Casimir bounds for a Heisenberg magnet in a field on the complete bipartite graph of 2 + 3 sites

Site i has spin sᵢ and spin vector Sᵢ (ħ = 1). Enclose the lowest eigenvalue E₀ of
  H = S₁·S₃ + S₁·S₄ + S₁·S₅ + S₂·S₃ + S₂·S₄ + S₂·S₅ − 3Σᵢ Sᵢᶻ, with all spins 3/2

Giving each term its own lowest eigenvalue, E₀ ≥ −45. Larger blocks can do better, and the addition of angular momenta solves some of them.

Two groups of sites whose spins add up to p and q have, at total spin S, a scalar product of at least [S(S+1) − p(p+1) − q(q+1)]/2. When a block's field μ equals one of its allowed values of S, S(S+1)/2 − μS is least there. Allowing single bonds to take shares of the field, write H as the sum of the left sides in
  −S₃ᶻ ≥ −3/2
  −S₄ᶻ ≥ −3/2
  −S₅ᶻ ≥ −3/2
  S₁·S₃ − (S₁ + S₃)ᶻ ≥ (2 − 2·(15/4))/2 − 1 = −15/4
  S₁·S₄ − (S₁ + S₄)ᶻ ≥ −15/4
  S₁·S₅ − (S₁ + S₅)ᶻ ≥ −15/4
  S₂·S₃ − (S₂ + S₃)ᶻ ≥ −15/4
  S₂·S₄ − (S₂ + S₄)ᶻ ≥ −15/4
  S₂·S₅ − (S₂ + S₅)ᶻ ≥ −15/4
The shared terms add up: −1 − 1 − 1 = −3 for S₃ᶻ, S₄ᶻ, S₅ᶻ, S₁ᶻ, S₂ᶻ. So E₀ ≥ −27.

If the spins of two groups of sites add up to p ≥ q, the scalar product of their spin vectors is at least −q(p + 1). Allowing stars (a site with some of its neighbours), write H as the sum of the left sides in
  (4/15)[S₁·S₄ − 2(S₁ + S₄)ᶻ] ≥ (4/15)[(6 − 2·(15/4))/2 − 4] = −19/15
  (2/5)[S₁·S₅ − 2(S₁ + S₅)ᶻ] ≥ (2/5)[(6 − 2·(15/4))/2 − 4] = −19/10
  (1/2)[S₂·S₃ − 2(S₂ + S₃)ᶻ] ≥ (1/2)[(6 − 2·(15/4))/2 − 4] = −19/8
  (7/30)[S₂·S₄ − 2(S₂ + S₄)ᶻ] ≥ (7/30)[(6 − 2·(15/4))/2 − 4] = −133/120
  (1/10)[S₂·S₅ − 2(S₂ + S₅)ᶻ] ≥ (1/10)[(6 − 2·(15/4))/2 − 4] = −19/40
  (2/5)[S₁·(S₃ + S₄) − (5/2)(S₁ + S₃ + S₄)ᶻ] ≥ (2/5)[(35/4 − 15/4 − 12)/2 − 25/4] = −39/10
  (4/15)[S₁·(S₃ + S₅) − (5/2)(S₁ + S₃ + S₅)ᶻ] ≥ (4/15)[(35/4 − 15/4 − 12)/2 − 25/4] = −13/5
  (1/3)S₁·(S₃ + S₄ + S₅) ≥ −(1/3)·(3/2)·(11/2) = −11/4
  (2/15)[S₂·(S₃ + S₅) − (5/2)(S₂ + S₃ + S₅)ᶻ] ≥ (2/15)[(35/4 − 15/4 − 12)/2 − 25/4] = −13/10
  (2/5)[S₂·(S₄ + S₅) − (5/2)(S₂ + S₄ + S₅)ᶻ] ≥ −39/10
  (11/30)S₂·(S₃ + S₄ + S₅) ≥ −(11/30)·(3/2)·(11/2) = −121/40
Here 4/15 + 2/5 + 1/3 = 1 for S₁·S₄; −(4/15)·2 − (2/5)·2 − (2/5)·(5/2) − (4/15)·(5/2) = −3 for S₁ᶻ; −(4/15)·2 − (7/30)·2 − (2/5)·(5/2) − (2/5)·(5/2) = −3 for S₄ᶻ; 2/5 + 4/15 + 1/3 = 1 for S₁·S₅, S₁·S₃; −(2/5)·2 − (1/10)·2 − (4/15)·(5/2) − (2/15)·(5/2) − (2/5)·(5/2) = −3 for S₅ᶻ; 1/2 + 2/15 + 11/30 = 1 for S₂·S₃; −(1/2)·2 − (7/30)·2 − (1/10)·2 − (2/15)·(5/2) − (2/5)·(5/2) = −3 for S₂ᶻ; −(1/2)·2 − (2/5)·(5/2) − (4/15)·(5/2) − (2/15)·(5/2) = −3 for S₃ᶻ; 7/30 + 2/5 + 11/30 = 1 for S₂·S₄; 1/10 + 2/15 + 2/5 + 11/30 = 1 for S₂·S₅. So E₀ ≥ −123/5 = −24.6.

Allowing bipartite blocks (two groups with every bond between them), write H as the sum of the left sides in
  (1/2)[(S₁ + S₂)·(S₃ + S₄ + S₅) − (5/2)(S₁ + S₂ + S₃ + S₄ + S₅)ᶻ] ≥ (1/2)[(35/4 − 12 − 99/4)/2 − 25/4] = −81/8
  (1/2)[(S₁ + S₂)·(S₃ + S₄ + S₅) − (7/2)(S₁ + S₂ + S₃ + S₄ + S₅)ᶻ] ≥ (1/2)[(63/4 − 12 − 99/4)/2 − 49/4] = −91/8
Here 1/2 + 1/2 = 1 for S₁·S₃, S₁·S₄, S₁·S₅, S₂·S₃, S₂·S₄, S₂·S₅; −(1/2)·(5/2) − (1/2)·(7/2) = −3 for S₁ᶻ, S₂ᶻ, S₃ᶻ, S₄ᶻ, S₅ᶻ. So E₀ ≥ −43/2 = −21.5.

For an upper bound, take the state with
  S₁ + S₂ (spin 3) and S₃ + S₄ + S₅ (spin 9/2) coupled to spin 5/2 up, with scalar product −14 and ⟨S₁ᶻ⟩ = ⟨S₂ᶻ⟩ = −2/7, ⟨S₃ᶻ⟩ = ⟨S₄ᶻ⟩ = ⟨S₅ᶻ⟩ = 43/42
In a group of sites at its largest spin p, Sᵢ acts as sᵢ/p times the group's spin, and an inner bond gives sᵢsⱼ. The moments follow from a rule: if spins p and q are coupled to total spin S with Sᶻ = S, the first has the mean z component [S(S+1) + p(p+1) − q(q+1)]/(2S + 2). This gives ⟨H⟩ = −7/3 − 7/3 − 7/3 − 7/3 − 7/3 − 7/3 − 3·(5/2) = −43/2 = −21.5. The bounds meet, so E₀ = −43/2 = −21.5.